Local-energy lower bounds in the singlet M = 0⁻ sector of charges −1, −1, +5/4 with masses 1, 1, 8 in a plane

Particles 1, 2 and 3 have charges −1, −1, +5/4 and masses 1, 1, 8, and move in a continuous plane, with 1/r potentials. The first two are identical, with spin ½. With ħ = 1,
H = p₁²/2 + p₂²/2 + p₃²/16 − 1.25/r₁ − 1.25/r₂ + 1/r₁₂,
where r₁ and r₂ are measured from particle 3 and p₃ = −p₁ − p₂.
The singlet M = 0⁻ sector has angular momentum 0, odd parity under reflection and symmetry in the positions of 1 and 2. It has no s orbitals, so its continuum starts at E∞ = −0.30864197…, the 2p energy of the pair (1, 3), whose reduced mass is 8/9. Bound the bottom E₁ of its spectrum from below without knowing any higher level, with gaps relative to the binding energy B = E∞ − E₁.

Bounds and the final range are rounded outwards (lower ends down, upper ends up). Gaps come from the printed numbers.

Barta's inequality. Every function of the sector is A times a function of r₁, r₂, r₁₂, with A = x₁y₂ − y₁x₂. Exchange symmetry forces a node on r₁ = r₂. Take φ = N exp(−S) with N = A(r₂² − r₁²), which needn't be normalizable. Writing ψ = φf gives ⟨H⟩ = ∫ |φ|² Σᵢ|∇ᵢf|²/(2mᵢ) + ⟨Hφ/φ⟩, so E₁ is at least the infimum of the local energy Hφ/φ = V + Σᵢ(ΔᵢS − |∇ᵢS|² + 2∇ᵢS·∇ᵢN/N)/(2mᵢ), as the kinetic energy annihilates N. The poles of the potential V cancel if S's slope in each distance is exactly that pair's reduced mass times its attraction, divided by ½ (in a plane) plus the order of N's zero where that pair meets, here (8/9) × 1.25/1.5 and −0.5 × 1/2.5. That gives S₀ ≈ 0.740741r₁ + 0.740741r₂ − 0.2r₁₂ and, with θᵢ the angle at particle i,
Hφ/φ ≈ −0.6573 + 0.1481 cos θ₁ + 0.1481 cos θ₂ − 0.0686 cos θ₃ + (5/3 + (5/27) cos θ₃)/(r₁ + r₂),
whose last term is positive and vanishes far out. The rest is least on a straight line, since a stationary triangle would need all three cosines' coefficients to share a strict sign. With particle 1, 2 or 3 in the middle it is −0.7259, −0.7259 or −0.2925, so E₁ ≥ −0.726. Dropping the repulsion and p₃² gives −17/36, which is better. From above, 142 Hylleraas terms give E₁ ≤ −0.318022, which sets the scale B ≈ 0.009380.

Cubic corrections. Take S = S₀ + P/(ℓ² + r₁² + r₂²) with ℓ = 10, where the cubic P leaves those slopes unchanged wherever two particles meet. Hφ/φ is concave in P, so the best P solves a convex problem. Its terms were dropped one at a time, always the one least missed on a sample of triangles. The table admits them in the reverse order, and gives the best bound so far:
term added | E₁ ≥ | gap/B
(r₁ + r₂)(r₁r₂ − r₁₂²) | −0.603 | 30
(r₁³ + r₂³) | −0.437 | 13
r₁₂² | −0.4154 | 10
r₁₂³ | −0.3956 | 8.3
[r₁r₂(r₁ + r₂ − r₁₂) + r₁₂(r₁² + r₂²)/2] | −0.3896 | 7.6
(r₁² + r₂²) | −0.3871 | 7.4
With all the terms, ℓ = 2 gives −0.4112, ℓ = 4 gives −0.4027 and ℓ = 40 gives −0.423.

Certificates. Clearing denominators turns Hφ/φ − E into a polynomial of degree 12, and its Bernstein coefficients are checked to be nonnegative on boxes of size and shape that cover all triangles, however large. With P's coefficients rounded, which can cost a little,
P = −0.14(r₁ + r₂)(r₁r₂ − r₁₂²) proves E₁ ≥ −0.603;
P = −0.25(r₁³ + r₂³) − 0.1(r₁ + r₂)(r₁r₂ − r₁₂²) proves E₁ ≥ −0.441;
P = 0.68r₁₂² − 0.437(r₁³ + r₂³) − 0.0471r₁₂³ − 0.146(r₁ + r₂)(r₁r₂ − r₁₂²) proves E₁ ≥ −0.3964. On a few triangles, the local energy of S₀ compares as follows with that for the last P, whose three parts use the unrounded slopes:
r₁, r₂, r₁₂ | Hφ/φ for S₀ | S's three slopes | V | terms linear in S | quadratic term | Hφ/φ
3, 6, 3 | −0.520 | 0.628, 0.444, −0.126 | −0.291667 | 0.317341 | −0.406778 | −0.381104
3, 6, 6 | −0.317 | 0.643, 0.445, −0.0701 | −0.458 | 0.452 | −0.319 | −0.325
3, 6, 9 | −0.128 | 0.669, 0.453, −0.0314 | −0.514 | 0.475 | −0.295 | −0.334
6, 30, 30 | −0.457 | 0.742, 0.163, 0.0210 | −0.217 | 0.222 | −0.332 | −0.327
9, 12, 15 | −0.371 | 0.476, 0.291, 0.0480 | −0.1764 | 0.0873 | −0.2025 | −0.2916
18, 24, 30 | −0.410 | 0.467, 0.250, 0.0816 | −0.0882 | 0.0371 | −0.2035 | −0.2546

What holds the cubic bound down at ℓ = 10. The dual optimum (uncertified) is a distribution over the triangles where Hφ/φ is least, here with r₁ ≤ r₂. Each row merges nearby triangles and shows the heaviest:
weight | r₁, r₂, r₁₂
41% | infinitely large, as ≈ 0 : 1.00 : 1.00 (flat)
39% | 20.2, 68.8, 86.8
12% | 1.34, 7.51, 6.17 (flat)
8% | 7.0, 7.0, 13.2
< 1% | all others

Higher degrees. Take S = S₀ + P/(ℓ² + r₁² + r₂²)ⁿ, with P of degree 2n + 1 and ℓ from a coarse scan:
n | coefficients | ℓ | E₁ ≥ | gap/B | seconds
1 | 6 | 10 | −0.3871 | 7.4 | 0.4
2 | 23 | 20 | −0.32337 | 0.57 | 2
3 | 55 | 20 | −0.318743 | 0.077 | 10
4 | 106 | 10 | −0.318166 | 0.015 | 70
So −0.318166 ≤ E₁ ≤ −0.318022. The binding energy lies between 0.009380 and 0.009525.